Ground state of a quantum graph with one independent loop and seven Dirichlet ends

The wires are AB, AC, AD, BE, EF, EG, EH, FI, GI, HJ, HK, AO, BO, DO, DO, FO, GO, IO of length 1. On each, the Hamiltonian is −d²/dx². At an end marked O, ψ = 0. At the vertices A to K, ψ is continuous and its outgoing slopes add up to zero. Bound the lowest level λ₁.

Bounds are rounded outwards (lower ones down, upper ones up), and the tabulated energies are rounded up. Gaps come from the printed bounds.

The total length is 18, and cutting AC, EH, HJ or HK would isolate a part from O, so rearrangement onto an interval with one free end gives λ₁ ≥ π²/1296 ≥ 0.00761.

The torsion function w solves −w″ = 1. Its vertex values, named after the vertices, obey Σ(own − neighbour's)/ℓ = Σℓ/2, summed over a vertex's wires, of lengths ℓ:

4A − B − C − D = 2
−2A + 6B − 2E = 3
−2A + 2C = 1
−2A + 6D = 3
−B + 4E − F − G − H = 2
−2E + 6F − 2I = 3
−2E + 6G − 2I = 3
−2E + 6H − 2J − 2K = 3
−2F − 2G + 6I = 3
−2H + 2J = 1
−2H + 2K = 1

So (A, B, C, D, E, F, G, H, I, J, K) = (1080, 1326, 1339, 619, 2121, 1353, 1353, 3416, 1161, 3675, 3675)/518.

wire | ℓ | w, with x from the first end | maximum | ∫w | ∫w²
AB | 1 | 540/259 + 505x/518 − x²/2 | 2.560 at x = 505/518 | 2.4057 | 5.808
AC | 1 | 540/259 + x − x²/2 | 2.585 at C | 2.4183 | 5.870
AD | 1 | 540/259 − 101x/259 − x²/2 | 2.085 at A | 1.7233 | 3.037
BE | 1 | 663/259 + 527x/259 − x²/2 | 4.095 at E | 3.4106 | 11.830
EF | 1 | 303/74 − 509x/518 − x²/2 | 4.095 at E | 3.4366 | 11.995
EG | 1 | 303/74 − 509x/518 − x²/2 | 4.095 at E | 3.4366 | 11.995
EH | 1 | 303/74 + 3x − x²/2 | 244/37 at H | 5.4279 | 29.985
FI | 1 | 1353/518 + 67x/518 − x²/2 | 2.620 at x = 67/518 | 2.5100 | 6.313
GI | 1 | 1353/518 + 67x/518 − x²/2 | 2.620 at x = 67/518 | 2.5100 | 6.313
HJ | 1 | 244/37 + x − x²/2 | 7.095 at J | 6.9279 | 48.018
HK | 1 | 244/37 + x − x²/2 | 7.095 at K | 6.9279 | 48.018
AO | 1 | 540/259 − 821x/518 − x²/2 | 2.085 at A | 1.1258 | 1.631
BO | 1 | 663/259 − 1067x/518 − x²/2 | 2.560 at B | 1.3633 | 2.406
DO | 1 | 619/518 − 180x/259 − x²/2 | 1.195 at D | 0.6808 | 0.584
DO | 1 | 619/518 − 180x/259 − x²/2 | 1.195 at D | 0.6808 | 0.584
FO | 1 | 1353/518 − 547x/259 − x²/2 | 2.612 at F | 1.3893 | 2.500
GO | 1 | 1353/518 − 547x/259 − x²/2 | 2.612 at G | 1.3893 | 2.500
IO | 1 | 1161/518 − 451x/259 − x²/2 | 2.241 at I | 1.2040 | 1.870

For a positive function, the least value of −w″/w is a lower bound (Barta), so λ₁ ≥ 1/max w ≥ 0.1409. As a trial state, w gives λ₁ ≤ ∫w/∫w² ≈ 48.968/201.26, at most 0.2434.

Grounding one more vertex (ψ = 0 there) gives a lowest level of at most λ₂. The new torsion function peaks at 255/38 for A, 59/10 for B, 6.949 for C, 7.010 for D, 3 for E, 5.785 for F, 5.785 for G, 2.244 for H, 6.329 for I, 105/38 for J and 105/38 for K. With H grounded it has A = 354/203, B = 335/203, C = 911/406, D = 439/406, E = 99/58, F = 645/406, G = 645/406, I = 633/406, J = 1/2, K = 1/2 and peaks at C, so Barta gives λ₂ ≥ 0.445.

The energy of w is 48.968/201.26 ≈ 0.2433, and its variance is 18/201.26 − 0.2433² ≈ 0.03024. Temple's bound is 0.2433 − 0.03024/(0.445 − 0.2433), so λ₁ ≥ 0.0933, no better than Barta's 0.1409. Each further step solves −v″ = w and replaces w by v. The table gives its energy and variance, and Temple's bound both with λ₂ ≥ 0.445 and with λ₂ ≥ 0.698, which an exact count of levels proves.

step | upper | variance | lower, with 0.445 | with 0.698 | smaller gap/upper | time so far
1 | 0.24332 | 0.03024 | 0.0933 | 0.1768 | 27% | <1 ms
2 | 0.20912 | 0.00161 | 0.2022 | 0.2058 | 1.6% | 2 ms
3 | 0.20619 | 0.00014 | 0.20560 | 0.20590 | 0.14% | 5 ms
4 | 0.2059294 | 1.18×10⁻⁵ | 0.205880 | 0.205905 | 0.012% | 8 ms